The saturation field of the spin-1 XXZ sawtooth chain with biquadratic exchange

Each cell n ∈ ℤ has spins aₙ and bₙ of length 1 (ħ = 1), and

H = H₀ − h Sᶻ_total, with H₀ = Σₙ [aˣₙbˣₙ + aʸₙbʸₙ + bˣₙaˣₙ₊₁ + bʸₙaʸₙ₊₁ − 0.5 (aᶻₙbᶻₙ + bᶻₙaᶻₙ₊₁) − 0.25 [aˣₙaˣₙ₊₁ + aʸₙaʸₙ₊₁ + (aₙ·bₙ)² + (bₙ·aₙ₊₁)²] + 0.125 aᶻₙaᶻₙ₊₁].

Bracket h_sat, the least h at which the polarized state is a ground state.

Bounds and percentage ranges are rounded outwards (lower ends down, upper ends up), but values after ≈ are rounded to the nearest. Excesses come from the printed numbers.

The polarized state has ⟨H₀⟩ = −2 × 0.5 × 1 + 0.125 × 1 − 2 × 0.25 × 1 = −1.375 per cell. A magnon (one spin lowered by a step) of momentum k costs an eigenvalue of h + T, where the Hermitian matrix T has

T_aa = 0.75 − 0.5 cos k, T_bb = 1, T_ab = 1 + e^(−ik).

With u = cos k, det(h + T) = h² − 0.5uh + 1.75h − 2.5u − 1.25. This is h² + 1.25h − 3.75 at k = 0 and (h + 1)(h + 1.25) at k = π. Over all k, the largest root in h occurs at k = 0. Below it a magnon lowers the energy, so h_sat ≥ h₁ = (−5 + √265)/8 ≈ 1.40985.

N magnons that change H₀ by E prove h_sat ≥ −E/N. A site named twice is lowered twice. Each row below limits the span from the first magnon to the last, in sites ordered a₁, b₁, a₂, …, which cramps the larger N.

N | greatest span | states | momentum | mean span | h_sat ≥ | above h₁?
2 | 48 | 98 | 0 | 3.1 | 1.4485 | yes
3 | 24 | 648 | 0 | 7.8 | 1.4486 | yes
4 | 12 | 860 | 0 | 7.0 | 1.4275 | yes
5 | 8 | 756 | 0 | 5.9 | 1.3175 | no
6 | 6 | 432 | 0 | 5.1 | 1.0687 | no

A matrix-product state of bond dimension 16 has ⟨H₀⟩ ≤ −2.06837 and ⟨Sᶻ⟩ ≥ 1.52623 per cell, which gives h_sat ≥ (−1.375 + 2.06837)/(2 − 1.52623) ≥ 1.4635.

From above, H is the sum of the translates of

K = aˣ₁bˣ₁ + aʸ₁bʸ₁ + bˣ₁aˣ₂ + bʸ₁aʸ₂ − (1/2) (aᶻ₁bᶻ₁ + bᶻ₁aᶻ₂) − (1/4) [aˣ₁aˣ₂ + aʸ₁aʸ₂ + (a₁·b₁)² + (b₁·a₂)²] + (1/8) aᶻ₁aᶻ₂ − h[(1/2) (aᶻ₁ + aᶻ₂) + bᶻ₁],

whose polarized state lies below all its states with 1, 2, 3 and 4 magnons beyond h ≈ 1.410, 1.580, 1.269 and 0.832 respectively (no larger number needs more than the highest of these), so h_sat ≤ 1.580. Longer runs of sites, and added terms that cancel between translates, give these upper bounds:

best cluster tried of each length | equal shares | best terms added | excess over 1.4635 | time
a₁b₁a₂ | 1.580 | 1.580 | 8.0% | 0.06 s
a₁…b₂ | 1.747 | 1.544 | 5.5% | 0.1 s
a₁…a₃ | 1.593 | 1.518 | 3.7% | 0.2 s
a₁…b₃ | 1.662 | 1.505 | 2.8% | 1 s

So 1.4635 ≤ h_sat ≤ 1.505, which exceeds h₁ by 3.8 to 6.8%. The lower bound comes from the matrix-product state, and the upper from the row a₁…b₃, by separate certificates that are not printed.

With coupling g on (aₙ·bₙ)² + (bₙ·aₙ₊₁)², and 2, 3 and 4 magnons kept within spans of only 32, 16 and 10 sites, which can understate or hide their binding:

g | h₁ | reached at | from 2 to 4 magnons | best upper bound on a₁…b₃
−0.125 | (−5 + √265)/8 ≈ 1.4099 | k = 0 | not needed | 1.4099
−0.375 | (−5 + √265)/8 ≈ 1.4099 | k = 0 | 1.5900 (N = 2) | 1.6656
−0.5 | (−5 + √265)/8 ≈ 1.4099 | k = 0 | 1.7882 (N = 2) | 1.8581
−0.75 | (−5 + √265)/8 ≈ 1.4099 | k = 0 | 2.2715 (N = 2) | 2.3180
−1 | (−5 + √265)/8 ≈ 1.4099 | k = 0 | 2.8128 (N = 2) | 2.8426